Moments of a positive wave function for a sextic potential on the line

(a) A particle on the line has H = −d²/dx² + V with V = 4x⁶ + 2x⁴ − 2x² (ħ²/2m = 1). E₀ is its lowest energy. Enclose E₀ by the method of Handy and Bessis, with no trial state.
(b) As in (a), with V = 4x⁶ + 2x⁴ − 6x².
(c) As in (a), with V = 4x⁶ + 2x⁴ − 10x².

Bounds are rounded outwards (lower ones down, upper ones up). Gaps and percentages come from the rounded numbers as printed.

(a) The ground state has no node, so work among even states. By symmetry all formulas are written for x > 0.

The lowest eigenfunction ψ is positive, so μₙ = (x²ⁿ e^(−x⁴/2 − x²/4), ψ) are moments of a positive measure; set μ₀ = 1. Moving H onto the test function gives Eμₙ = (H(x²ⁿ e^(−x⁴/2 − x²/4)), ψ), which fixes each next moment.

Eμ₀ = μ₀/2 + 15μ₁/4 gives μ₁ = (4E − 2)/15. Now μ₁ ≥ 0, that is E ≥ 0.5.

Eμ₁ = −2μ₀ + 5μ₁/2 + 47μ₂/4 gives μ₂ = (16E² − 48E + 140)/705. By Cauchy–Schwarz, μ₀μ₂ − μ₁² ≥ 0, that is −64E² + 4E + 239 ≥ 0. Its real zeros are near −1.90 and 1.9640. It is negative for E ≥ 1.97, so E₀ < 1.97.

Eμ₂ = −12μ₁ + 9μ₂/2 + 79μ₃/4 gives μ₃ = (64E³ − 480E² + 10448E − 7032)/55695. By Cauchy–Schwarz, μ₁μ₃ − μ₂² ≥ 0, that is −256E⁴ + 784E³ + 46044E² − 38824E − 27731 ≥ 0. Its real zeros are near −12.4, −0.463, 1.2927 and 14.6. It is negative on [0.5, 1.29], so E₀ > 1.29.

So 1.29 ≤ E₀ ≤ 1.97, a gap of 39% of the zero-point energy (1.74). Numerically (uncertified) E₀ ≈ 1.425. On the same scale the lower bounds 0.50 and 1.29 miss it by 53% and 7.8%, and the upper by 31%.

(b) Eμ₀ = μ₀/2 − μ₁/4 gives μ₁ = 2 − 4E. Now μ₁ ≥ 0, that is E ≤ 0.5.

Eμ₁ = −2μ₀ + 5μ₁/2 + 31μ₂/4 gives μ₂ = (−16E² + 48E − 12)/31. By Cauchy–Schwarz, μ₀μ₂ − μ₁² ≥ 0, that is −64E² + 68E − 17 ≥ 0. Its real zeros are near 0.40240 and 0.660. It is negative for E ≤ 0.402, so E₀ > 0.402.

Eμ₂ = −12μ₁ + 9μ₂/2 + 63μ₃/4 gives μ₃ = (−64E³ + 480E² − 6864E + 3192)/1953. By Cauchy–Schwarz, μ₁μ₃ − μ₂² ≥ 0, that is −256E⁴ + 1040E³ + 22236E² − 23400E + 5901 ≥ 0. Its real zeros are near −8.10, 0.436723, 0.585 and 11.1. It is negative on [0.4368, 0.5], so E₀ < 0.4368.

So 0.4020 ≤ E₀ ≤ 0.4368, a gap of 1.4% of the zero-point energy (2.46). Numerically (uncertified) E₀ ≈ 0.42966. On the same scale the lower bound misses it by 1.1%, and the upper bounds 0.5000 and 0.4368 by 2.9% and 0.29%.

(c) Eμ₀ = μ₀/2 − 17μ₁/4 gives μ₁ = (2 − 4E)/17. Now μ₁ ≥ 0, that is E ≤ 0.5.

Eμ₁ = −2μ₀ + 5μ₁/2 + 15μ₂/4 gives μ₂ = (−16E² + 48E + 116)/255. By Cauchy–Schwarz, μ₀μ₂ − μ₁² ≥ 0, that is −64E² + 132E + 239 ≥ 0. Its real zeros are near −1.1591 and 3.22. It is negative for E ≤ −1.16, so E₀ > −1.16.

Eμ₂ = −12μ₁ + 9μ₂/2 + 47μ₃/4 gives μ₃ = (−64E³ + 480E² − 3280E − 648)/11985. By Cauchy–Schwarz, μ₁μ₃ − μ₂² ≥ 0, that is −256E⁴ + 1296E³ + 8668E² − 18216E − 20371 ≥ 0. Its real zeros are near −4.67, −0.83487, 2.54 and 8.02. It is negative on [−0.834, 0.5], so E₀ < −0.834.

So −1.160 ≤ E₀ ≤ −0.834, a gap of 8.6% of the zero-point energy (3.79). Numerically (uncertified) E₀ ≈ −0.9001. On the same scale the lower bound misses it by 6.9%, and the upper bounds 0.500 and −0.834 by 37% and 1.7%.